The anatomy of a DQG certificate for HNCHCHO with C1–N at 1.5 Å, (10e, 9o)

The model geometry is planar Cs, with these bond lengths in Å: C1–N 1.26; C1–C2 1.49; C2–O 1.20; N–H1 1.02; C1–H2 1.09; C2–H3 1.11. Angles: N–C1–C2 126°, O–C2–C1 125°, H2–C1–C2 116°, H3–C2–C1 113°, H1–N–C1 115°. Dihedrals: N–C1–C2–O 180°, H1–N–C1–C2 0°. From there C1–N is set to 1.5 Å, the pieces moving rigidly. H is the Coulomb Hamiltonian of 10 electrons in the 9 natural orbitals of a ¹A′ CASSCF/cc-pVDZ solution, with 10 inner orbitals (10 a′) kept full. This finite model is defined by its integrals in double precision, and its lower bounds say nothing about the continuum.

Orbitals (Cs labels; main atomic weights):
1 (a′): nonbonding; O 2s 37%, O 2p 31%, C2 2s 13%
2 (a′): σ(C1–H2); H2 1s 42%, C1 2p 34%
3 (a′): σ(C1–N); N 2p 52%, C1 2p 34%
4 (a″): π(C2–O); O 2p 52%, C2 2p 39%
5 (a″): π(C1–N); N 2p 51%, C1 2p 38%
6 (a″): π*(C1–N); N 2p 44%, C1 2p 38%
7 (a″): π*(C1–C2, C2–O); C2 2p 52%, O 2p 26%
8 (a′): σ*(C1–N); N 2p 33%, C1 2p 29%, C1 2s 23%
9 (a′): σ*(C1–H2); H2 1s 54%, C1 2p 30%

The determinant Φ with occupations |222220000⟩ lies at −206.7038 hartree. E is H's lowest singlet eigenvalue, in millihartree (mEh) from there, and −E will be called the correlation energy. Which spin and symmetry blocks of the D, Q and G conditions carry the lower bound, and which squares hold its slack?

Energy bounds are rounded outwards (lower ones down, upper ones up). The gaps and percentages that follow come from the printed numbers, except the channels' shares in Φ and Ψ, which are rounded to add up to 100%.

⟨H⟩ is linear in the one- and two-electron density matrices (the moments), so its minimum under conditions that every state obeys is a lower bound, here certified in interval arithmetic. The minimizing moments are called the optimum. With annihilators a, occupations n = a†a and their total N, ⟨B†B⟩ ≥ 0 for any linear combination B of monomials aa (D), a†a† (Q) or a†a (G). The moments are spin-invariant, and obey the sum rules ⟨X(N − 10)⟩ = ⟨XS_z⟩ = 0 for X = 1 or a†a. So the 10 electrons form 15 singlet and 30 triplet pairs, and the 8 holes 10 and 18. The singlet operators are P(p,q) = (a_p↑a_q↓ + a_q↑a_p↓)/√2, P(p,p) = a_p↑a_p↓ and C(p,q) = (a†_p↑a_q↑ + a†_p↓a_q↓)/√2, and the triplets are represented by R(p,q) = a_p↑a_q↑ and M(p,q) = a†_p↑a_q↓. Each condition thus splits into a singlet and a triplet channel, which are matrices with a row for each operator.

Full CI (2,676 ¹A′ functions) gives a state Ψ with the leading weights |222220000⟩ 0.861, |222202000⟩ 0.054, |222020200⟩ 0.014, |221211010⟩ 0.013, |222111100⟩ 0.011, |222021100⟩ 0.0086 and occupations 1.997, 1.980, 1.962, 1.926, 1.842, 0.166, 0.069, 0.039, 0.019. Ψ proves E ≤ −153.86 and is numerically exact, so a lower bound's gap to that is its own slack. DQG gives E ≥ −166.20 in 0.8 s, a gap of 12.34 mEh, or 8.0% of the correlation energy.

The multipliers found write H − L = Σ w B†B, with L the bound and w ≥ 0 in mEh, up to the sum rules and the spin average. So in Φ the squares add up to −L = 166.2 mEh. These are the largest, with the leading terms of each normalized B (all such details are uncertified).
block | terms of B that annihilate Φ | its other terms | w | ⟨B†B⟩ in Φ | product
G singlet A′ | 0.64 C(3,8) − 0.36 C(9,9) − 0.30 C(5,6) + … | −0.35 C(2,2) − 0.17 C(6,5) + 0.11 C(8,3) + 0.10 C(3,3) + 0.10 C(5,5) + … | 1246 | 0.051 | 63.5
G triplet A′ | 0.79 M(4,7) − 0.32 M(4,6) − 0.27 M(3,8) + … | −0.15 M(7,4) − 0.09 M(6,5) + 0.07 M(6,4) + 0.03 M(7,5) + 0.03 M(8,3) | 431 | 0.036 | 15.5
G singlet A′ | 0.79 C(2,9) − 0.30 C(9,9) + 0.18 C(2,8) + … | −0.29 C(2,2) + 0.10 C(3,3) + 0.09 C(4,4) + 0.08 C(1,1) + 0.08 C(9,2) + … | 938 | 0.012 | 11.3
G singlet A′ | 0.83 C(4,7) − 0.29 C(4,6) − 0.25 C(5,7) + … | 0.15 C(7,4) + 0.12 C(3,3) − 0.10 C(4,4) − 0.09 C(6,4) + 0.07 C(2,2) + … | 316 | 0.033 | 10.4
That is 61% of the sum.

In Ψ they add up to the gap, and the bound would be exact if every B annihilated Ψ. These are the largest there.
block | terms of B that annihilate Φ | its other terms | w | ⟨B†B⟩ in Ψ | product
G singlet A′ | 0.64 C(3,8) − 0.36 C(9,9) − 0.30 C(5,6) + … | −0.35 C(2,2) − 0.17 C(6,5) + 0.11 C(8,3) + 0.10 C(3,3) + 0.10 C(5,5) + … | 1246 | 0.00096 | 1.20
G singlet A″ | 0.48 C(5,8) − 0.39 C(1,7) − 0.37 C(3,6) + … | 0.03 C(8,5) + 0.03 C(6,2) + 0.03 C(7,2) + 0.02 C(9,5) − 0.01 C(7,1) + … | 299 | 0.0035 | 1.05
G singlet A′ | 0.69 C(5,6) + 0.39 C(3,8) + 0.30 C(5,7) + … | 0.15 C(6,5) + 0.13 C(3,3) − 0.11 C(5,5) − 0.05 C(8,3) + 0.03 C(7,5) + … | 220 | 0.0032 | 0.704
G singlet A″ | 0.65 C(2,5) + 0.36 C(3,5) − 0.36 C(6,9) + … | none above 0.01 | 102 | 0.0060 | 0.612
That is 29% of the sum.

Each channel's share of those two sums, over all its squares before rounding, and the bound without it:
channel | rows | in Φ | in Ψ | E ≥ without it | factor on the gap
D singlet | 45 | 6% | 6% | −169.32 | ×1.25
D triplet | 36 | < 1% | 5% | −167.00 | ×1.06
Q singlet | 45 | 7% | 7% | −171.15 | ×1.40
Q triplet | 36 | < 1% | 2% | −166.43 | ×1.02
G singlet | 81 | 66% | 60% | −557 | ×32.7
G triplet | 81 | 21% | 20% | −175.9 | ×1.79

Without the G singlet, the optimum violates G, for example on orbitals 5 [π(C1–N)], 6 [π*(C1–N)] and 9 [σ*(C1–H2)]. Take B₁ = a†₅↑a₉↑ and B₂ = a†₆↑a₉↑.
rounded mean of | Ψ | optimum
B₁†B₁ = (1−n₅↑)n₉↑ = n₉↑ − n₅↑n₉↑ | 0.001 | 0.029
B₂†B₂ = (1−n₆↑)n₉↑ = n₉↑ − n₆↑n₉↑ | 0.009 | 0.011
B₁†B₂ = −n₉↑a†₆↑a₅↑ | 0.000 | 0.044
In the last column the cross term's size exceeds the Cauchy–Schwarz limit √(0.029×0.011) = 0.018. For B = B₁ − B₂, ⟨B†B⟩ = 0.029 + 0.011 − 2×0.044 = −0.048, against 0.010 in Ψ.

Without the G triplet, the optimum violates G, for example on orbitals 3 [σ(C1–N)] and 8 [σ*(C1–N)]. Take B₁ = a†₃↑a₃↓ and B₂ = a†₈↑a₈↓.
rounded mean of | Ψ | optimum
B₁†B₁ = (1−n₃↑)n₃↓ = n₃↓ − n₃↑n₃↓ | 0.009 | 0.005
B₂†B₂ = (1−n₈↑)n₈↓ = n₈↓ − n₈↑n₈↓ | 0.009 | 0.004
B₁†B₂ = a†₃↓a₃↑a†₈↑a₈↓ = a†₃↓a†₈↑a₈↓a₃↑ | −0.006 | −0.010
In the last column the cross term's size exceeds the Cauchy–Schwarz limit √(0.005×0.004) = 0.004. For B = B₁ + B₂, ⟨B†B⟩ = 0.005 + 0.004 − 2×0.010 = −0.011, against 0.006 in Ψ.

Without the Q singlet, the optimum violates Q, for example on orbitals 3 [σ(C1–N)], 5 [π(C1–N)] and 6 [π*(C1–N)]. Take B₁ = a†₆↑a†₆↓, B₂ = a†₅↑a†₅↓ and B₃ = a†₃↑a†₃↓.
rounded mean of | Ψ | optimum
B₁†B₁ = (1−n₆↑)(1−n₆↓) = 1 − n₆↑ − n₆↓ + n₆↑n₆↓ | 0.897 | 0.887
B₂†B₂ = (1−n₅↑)(1−n₅↓) = 1 − n₅↑ − n₅↓ + n₅↑n₅↓ | 0.063 | 0.073
B₃†B₃ = (1−n₃↑)(1−n₃↓) = 1 − n₃↑ − n₃↓ + n₃↑n₃↓ | 0.010 | 0.012
B₁†B₂ = a₆↓a₆↑a†₅↑a†₅↓ = a†₅↑a†₅↓a₆↓a₆↑ | −0.227 | −0.255
B₁†B₃ = a₆↓a₆↑a†₃↑a†₃↓ = a†₃↑a†₃↓a₆↓a₆↑ | −0.010 | −0.026
B₂†B₃ = a₅↓a₅↑a†₃↑a†₃↓ = a†₃↑a†₃↓a₅↓a₅↑ | 0.004 | −0.010
For B = B₁ + 3B₂ + 2B₃, the last column gives ⟨B†B⟩ = 0.887 + 9×0.073 + 4×0.012 − 6×0.255 − 4×0.026 − 12×0.010 = −0.162, against 0.150 in Ψ.

Without the D singlet, the optimum violates D, for example on orbitals 5 [π(C1–N)], 6 [π*(C1–N)] and 9 [σ*(C1–H2)]. Take B₁ = a₅↓a₅↑, B₂ = a₆↓a₆↑ and B₃ = a₉↓a₉↑.
rounded mean of | Ψ | optimum
B₁†B₁ = n₅↑n₅↓ | 0.905 | 0.902
B₂†B₂ = n₆↑n₆↓ | 0.063 | 0.076
B₃†B₃ = n₉↑n₉↓ | 0.008 | 0.009
B₁†B₂ = a†₅↑a†₅↓a₆↓a₆↑ | −0.227 | −0.255
B₁†B₃ = a†₅↑a†₅↓a₉↓a₉↑ | −0.002 | −0.009
B₂†B₃ = a†₆↑a†₆↓a₉↓a₉↑ | 0.001 | −0.018
For B = B₁ + 3B₂ + 3B₃, the last column gives ⟨B†B⟩ = 0.902 + 9×0.076 + 9×0.009 − 6×0.255 − 6×0.009 − 18×0.018 = −0.241, against 0.188 in Ψ.

Without the D triplet, the optimum violates D, for example on orbitals 2 [σ(C1–H2)], 3 [σ(C1–N)] and 9 [σ*(C1–H2)]. Take B₁ = a₉↑a₃↑ and B₂ = a₉↑a₂↑.
rounded mean of | Ψ | optimum
B₁†B₁ = n₃↑n₉↑ | 0.0084 | 0.0071
B₂†B₂ = n₂↑n₉↑ | 0.0010 | −0.0003
B₁†B₂ = n₉↑a†₃↑a₂↑ | −0.0020 | −0.0024
The last column's −0.0003 for B₂ is already impossible, and the cross term makes it worse. For B = B₁ + 2B₂, ⟨B†B⟩ = 0.0071 − 4×0.0003 − 4×0.0024 = −0.0037, against 0.0044 in Ψ.

Dropping a single symmetry block of G gives these lower bounds, and factors on the gap.
symmetry | rows | singlet | triplet
A′ | 41 | −553 (×32.3) | −175.4 (×1.75)
A″ | 40 | −173.31 (×1.58) | −166.52 (×1.03)